A pseudospin-7/2 Bose gas with collision energies 7, 0, 3, 1: bounds for all particle numbers

N bosons share the 8 states of a pseudospin f = 7/2, such as the lowest Landau level of a sphere with 7 vortices. With n_F the number of pairs of total spin F = 1, 3, 5, 7,
H = 7 n₁ + 3 n₅ + n₇.
Bound the ground-state energy E_N for every N, and the energy per pair e = lim 2E_N/N².

After allowing for any numerical error, bounds are rounded outwards (lower ones down, upper ones up). Gaps and percentages come from the printed numbers.

The energy per pair is linear in the fractions x_F of pairs with each F, and any condensate bounds it from above. In one Zeeman state the x_F are squared Clebsch–Gordan coefficients, and the energies are about 1 for |7/2⟩, 1.923 for |5/2⟩, 1.210 for |3/2⟩ and 2.401 for |1/2⟩. The lowest has x = (0, 0, 0, 1). Among all superpositions of two Zeeman states, the following have the two lowest interior minima. The state √p |5/2⟩ + √(1 − p) |1/2⟩ has (25/13) p² + (2403/1001) (1 − p)² + (162/143) p(1 − p), which is at most 1.347 at p = 23/40. The state √p |5/2⟩ + √(1 − p) |−1/2⟩ has (25/13) p² + (2403/1001) (1 − p)² + (367/143) p(1 − p), which is at most 1.691 at p = 0.636. A search over all 8 amplitudes finds nothing below the best of these, so e ≤ 1.000, with x ≈ (0, 0, 0, 1.000).

For k = 1, …, 7, the rank-k multipole's square, N + 2 Σ R_k(F) n_F with the 6j symbol R_k(F) = 8{7/2 7/2 F; 7/2 7/2 k}, isn't negative. So G_k = Σ R_k(F) x_F ≥ −1/(N − 1), which tends to 0. Minimizing over the x_F under such conditions bounds e from below. Start from e ≥ 0 at x₃ = 1, and each time impose the violated one that gains most.
1. G₄ = (253 x₁ − 303 x₃ + 309 x₅ + 49 x₇)/693 is −0.437 there. Imposing G₄ ≥ 0 gives e ≥ 0.860, at x₃ = 49/352 and x₇ = 303/352. In its place, G₁ (which was −0.62) would give 0.443 and G₅ (which was −0.013) would give 0.103.
All 7 now hold. As Σ x_F = 1,
7 x₁ + 3 x₅ + x₇ = 303/352 + (63/32) G₄ + (477/88) x₁ + (111/88) x₅,
so for every N, (303/352) N(N − 1) − (63/32) N ≤ 2E_N ≤ N(N − 1).

Unrounded, the best condensate has G₁ ≈ 0.78, G₂ ≈ 0.47, G₃ ≈ 0.21, G₄ ≈ 0.071, G₅ ≈ 0.016, G₆ ≈ 0.0023, G₇ ≈ 0.00016. Its excess of 0.14 over 0.86 comes from the certificate's terms (multiplier times value in the unrounded state), led by (63/32)·0.0707 for G₄ (99%). The other 1% is rounding.

Any q of the bosons have at least the q-particle ground energy, so that energy per pair also bounds e. It can be taken for the plain H, or after subtracting the best multiples of the G_k.
q | levels | e ≥, plain | e ≥, with G_k | gap | time
2 | 4 | 0.000 | 0.860 | 15% | <1 ms
3 | 10 | 0.544 | 0.884 | 13% | 30 ms
4 | 24 | 0.830 | 0.924 | 8.3% | 80 ms
6 | 94 | 0.961 | 0.980 | 2.2% | 90 ms
8 | 289 | 0.999 | 0.999 | 0.11% | 90 ms
Gaps are shares of 23/12 − 1.000, the gain over the mean pair energy. So 0.999 ≤ e ≤ 1.000, with the lower bound from the row q = 8, whose own certificate isn't printed.

At finite N, the bounds on E_N are:
N | ≥ (same certificate) | ≥ (linear program at this N) | ≤ (diagonalization) | ≤ (condensate)
6 | 7.0 | 7.0 | 14.5 | 15.0
8 | 16.2 | 16.2 | 28.0 | 28.0
9 | 22.1 | 22.1 | 36.0 | 36.0
12 | 45.0 | 45.0 | 66.0 | 66.0
16 | 87.5 | 87.5 | 120.0 | 120.0